Young-diagram inequalities for an SU(3) strip with three sites, one triangle and one square per cell

For each n ∈ ℤ, the sites aₙ, bₙ and cₙ have three states (colours), P swaps two sites, and

H = Σₙ [P(aₙ, bₙ) + P(aₙ, cₙ) + P(aₙ, aₙ₊₁) + P(bₙ, aₙ₊₁) + P(cₙ, bₙ₊₁)].

Bound the ground-state energy per cell, e, in exact rationals.

Bounds and percentage ranges are rounded outwards (lower ends down, upper ends up), but values after ≈ are rounded to the nearest. The gap and percentages come from the printed bounds.

Averaged over n, let x = ⟨P(aₙ, bₙ)⟩, y = ⟨P(aₙ, cₙ)⟩, z = ⟨P(aₙ, aₙ₊₁)⟩, u = ⟨P(bₙ, aₙ₊₁)⟩ and v = ⟨P(cₙ, bₙ₊₁)⟩, so that e = x + y + z + u + v. A block here is two groups of sites, with one coupling inside each and one between them. The sum P(A) of all swaps in a group equals Σ(column − row) over the boxes of its Young diagram, which has at most three rows and is written by row lengths. The swaps across are P(A; B) = P(A ∪ B) − P(A) − P(B), and α⊗β → γ gives the diagrams of A, B and A ∪ B. A block's lowest level is a linear inequality on the means, and a linear program combines these.

Single bonds give x ≥ −1, y ≥ −1, z ≥ −1, u ≥ −1 and v ≥ −1, so e ≥ −1 − 1 − 1 − 1 − 1 = −5. Such blocks of three gain nothing in x, y, z, u and v alone.

Blocks of four sites:
- P(a₁, b₂; c₁, a₂) is least for [11]⊗[2] → [211], at −2 + 1 − 1 = −2, tied with [2]⊗[11] → [211] and [2]⊗[2] → [22], so x + y + z + v ≥ −2 (the last optimum had −4).
Then e = (x + y + z + v) + u ≥ −2 − 1 = −3. An optimal point is x = 0, y = −1, z = 0, u = −1, v = −1. Such blocks of five or six gain nothing in x, y, z, u and v alone.

Bring in the uncoupled p = ⟨P(aₙ, bₙ₊₁)⟩, which must cancel in the end:
- P(a₁, b₁, b₂, c₂, a₃; a₂) is least for [32]⊗[1] → [321], at 0 − 2 = −2, tied with [41]⊗[1] → [411], so x + y + 2z + u ≥ −2.
- P(c₁, a₂, a₃; b₂) is least for [21]⊗[1] → [211], at −2 − 0 = −2, so x + u + v ≥ −2.
- P(a₁, c₁, a₂, a₃; b₂) is least for [22]⊗[1] → [221], at −2 − 0 = −2, tied with [31]⊗[1] → [311], so x + u + v + p ≥ −2.
- 2P(a₁, b₂; c₁) − P(a₁, b₂) is least for [11]⊗[1] → [111], at 2(−3 + 1) − (−1) = −3, tied with [2]⊗[1] → [21], so 2y + 2v − p ≥ −3.
Then e = (1/2)(x + y + 2z + u) + (1/4)(x + u + v) + (1/4)(x + u + v + p) + (1/4)(2y + 2v − p) ≥ −1 − 1/2 − 1/2 − 3/4 = −11/4 = −2.75. An optimal point is x = −1/4, y = −1/2, z = −1/4, u = −3/4, v = −1, p = 0.

All two-group blocks of up to six among seven consecutive sites (ordered a₁, b₁, c₁, a₂, …), with 18 unknowns, give e ≥ −2.7105 from 16 inequalities, a separate certificate that is not printed. The uncoupled p was picked with hindsight, by trying subsets of the means in this program's certificate.

From above, take products of antisymmetrized blocks. A swap is −1 inside one, and between blocks its mean is the chance of equal colours. Periods of 1, 2, 3 and 4 cells were searched.
- Single sites, repeated every two cells: give colour 1 to a₁, c₂, colour 2 to b₁, b₂ and colour 3 to c₁, a₂. Then x = 0, y = 0, z = 0, u = 0 and v = 0, so e ≤ 0.
- Pairs, repeated every two cells: antisymmetrize b₁a₂ in colours {1, 2} and c₁b₂ in colours {1, 2}; give colour 3 to a₁, c₂. Then x = (0 + 1/2)/2 = 1/4, y = 0, z = 0, u = (−1 + 0)/2 = −1/2 and v = (−1 + 0)/2 = −1/2, so e ≤ −3/4 = −0.75.
- Up to three sites, repeated every three cells: antisymmetrize a₁b₁a₂ in a singlet, c₁b₂ in colours {1, 2}, c₂b₃ in colours {1, 2} and a₃c₃ in colours {1, 3}. Then x = (−1 + 1/3 + 1/4)/3 = −5/36, y = (2×1/3 − 1)/3 = −1/9, z = (−1 + 2×1/3)/3 = −1/9, u = (−1 + 1/4 + 1/3)/3 = −5/36 and v = (−2×1 + 1/3)/3 = −5/9, so e ≤ −19/18 ≈ −1.0556.

Numerically, weighted clusters of 9 sites certify e ≥ −2.230 (1 s for the best cluster tried), and a matrix-product state of bond dimension 32 certifies e ≤ −2.103 (4 s). The gap between the rational bounds −2.7105 (from all two-group blocks) and −19/18 is 1.65, about 44% of the best upper bound's depth below the infinite-temperature energy of 5/3. By the numerical bounds, the rational lower bound's own error is 29 to 37% of that gap.

The matrix-product state has x = −0.361, y = −0.479, z = −0.183, u = −0.488, v = −0.593 and p = 0.372 (uncertified). Its excess over −11/4 is the sum of each inequality's slack times its multiplier:

inequality | slack | multiplier | product
x + y + 2z + u ≥ −2 | 0.306 | 1/2 | 0.153
x + u + v ≥ −2 | 0.558 | 1/4 | 0.140
x + u + v + p ≥ −2 | 0.930 | 1/4 | 0.233
2y + 2v − p ≥ −3 | 0.484 | 1/4 | 0.121

These products, from the rounded means, add up to 0.647.